The 2pσ level of NaLi¹³⁺ at R = 0.5 bohr

An electron in ℝ³ has H = −½Δ − 11/r_A − 3/r_B in atomic units, with A and B fixed 0.5 apart. In ξ = (r_A+r_B)/0.5 and η = (r_B−r_A)/0.5, 2pσ has axial angular momentum m = 0, no node in ξ and one node in η. We enclose the 2pσ eigenvalue E.

Bounds are rounded outwards (lower ones down, upper ones up). Gaps and percentages come from the printed numbers, unless stated otherwise.

At R = 0 the level is the 2p state of charge 14, at −49/2. 1sσ and 2pσ never cross, so at large R they end at −121/2 (n = 1 on A) and −121/8 (n = 2 on A), 2pσ with parabolic numbers n₁ = 0, n₂ = 1.

With E = −8p², 2r_Ar_B(H−E) splits into
X = −∂(ξ²−1)∂ + p²(ξ²−1) − 7ξ on ξ > 1 and Y = −∂(1−η²)∂ + p²(1−η²) − 4η on |η| < 1.
Let α be X's lowest eigenvalue, and β Y's second. Both grow with p, and they cancel at the p of 2pσ. So any p and λ with α ≥ λ ≥ −β prove E ≥ −8p², and the reverse inequalities prove the reverse.

For a lower bound take p = 1.78 and λ = −4.55, and put ν = 7/2p = 175/89 and x = 3.56(ξ−1). Expand in Laguerre functions, f = e^(−x/2) Σ cₖLₖ(x). X is the diagonal 7.12(k+1/2) − ν(ν−1) − 7, plus D†D with D = x d/dx + x/2 − 86/89. D†D is a sum of squares that link neighbouring k. Dropping the squares that reach k ≥ 2 can only lower X + 4.55. It leaves a diagonal tail ≥ 13.4 and this form, exact in the proof and rounded here:
−0.7900c₀² + 6.330c₁² + (0.9663c₀ + c₁)².
Gaussian elimination, here and below on the exact form, gives the pivots 0.144 (c₀), 0.833 (c₁). Each negative one counts an eigenvalue under λ, and with no negative pivot, α ≥ −4.55.

On series Σ (2l+1)uₗPₗ(η) of Legendre polynomials, Y − 4.55 has the form Σ [(2l+1)(l²+l−8.55)uₗ² + 4(l+1)(uₗ−uₗ₊₁)² + 3.1684(l+1)(l+2)(uₗ−uₗ₊₂)²/(2l+3)]. Dropping the squares that reach l ≥ 5 leaves a tail ≥ 21.45 and this symmetric 5×5 band matrix:
l | diagonal | to l+1 | to l+2 | pivot
0 | −2.438 | −4 | −2.112 | −2.44
1 | −3.848 | −8 | −3.802 | 2.72
2 | 14.79 | −12 | −5.432 | 9.05
3 | 55.95 | −16 | – | 13.4
4 | 124.5 | – | – | 67.0
With one negative pivot, β ≥ 4.55 and E ≥ −8(1.78)² ≥ −25.35.

For an upper bound keep every square, but set the coefficients with k ≥ 2 or l ≥ 5 to zero, which can only raise α and β. At p = 1.76, λ = −4.6 and ν = 175/88, X + 4.6 gives
−0.8460c₀² + 6.194c₁² + (0.9886c₀ + c₁)² + (−0.01136c₁)²,
which is about −0.21 at (c₀, c₁) = (7, −1), so α < −4.6. Y − 4.6 gives Σ [(2l+1)(l²+l−8.6)uₗ² + 4(l+1)(uₗ−uₗ₊₁)² + 3.0976(l+1)(l+2)(uₗ−uₗ₊₂)²/(2l+3)]:
l | diagonal | to l+1 | to l+2 | pivot
0 | −2.535 | −4 | −2.065 | −2.53
1 | −4.083 | −8 | −3.717 | 2.23
2 | 14.38 | −12 | −5.310 | 5.97
3 | 62.40 | −16 | – | −10.2
4 | 152.4 | – | – | 259
With 2 negative pivots, β < 4.6 and E < −24.78.

Keeping N Laguerre and L Legendre terms, and tuning p, gives these bounds on E. The spreads are the distances between the two bounds on α, and on β, at the true p.
N | L | α spread | β spread | lower | upper | gap/(−E) | time
0 | 0 | – | – | −157 | none | – | 10 ms
2 | 3 | 7×10⁻⁶ | 0.9 | −28.6 | −24.2 | 18% | 10 ms
2 | 5 | 7×10⁻⁶ | 0.03 | −25.12 | −24.98 | 0.56% | 20 ms
2 | 7 | 7×10⁻⁶ | 4×10⁻⁵ | −24.99066 | −24.99040 | 0.0010% | 8 ms
3 | 9 | 9×10⁻⁸ | 2×10⁻⁸ | −24.99041410 | −24.99041355 | 2.2×10⁻⁶% | 8 ms
The first row, with no squares, solves 2p + 3.5/p − 12.25/p² = 9. With long cuts but one whole group of squares omitted, the bound is −72.8 without 4(1−η) (191% too low), −47.2 without p²(1−η²) (89% too low) and −28.4 without D†D (14% too low).

Uncertified, the eigenfunctions of X and Y for 2pσ have ⟨ξ⟩ = 1.368, ⟨ξ²⟩ = 1.999, ⟨η⟩ = −0.243 and ⟨η²⟩ = 0.377. So ⟨1/r_A⟩ = 4(1.368 − 0.243)/(1.999 − 0.377) = 2.77, ⟨1/r_B⟩ = 4(1.368 + 0.243)/(1.999 − 0.377) = 3.97. Their unrounded values give ⟨−½Δ⟩ = 17.5 and, by the virial theorem, dE/dR = 15.

Changing the number of η nodes from 1, cuts that reach a gap of 0.01% before rounding give:
level | ξ, η nodes | p | N | L | E
1sσ | 0, 0 | 2.9 | 2 | 8 | [−66.528, −66.525]
2pσ | 0, 1 | 1.8 | 2 | 7 | [−24.991, −24.990]
3dσ | 0, 2 | 1.3 | 3 | 7 | [−12.515, −12.513]
4fσ | 0, 3 | 0.89 | 4 | 7 | [−6.3064, −6.3061]
5gσ | 0, 4 | 0.70 | 5 | 8 | [−3.9587, −3.9586]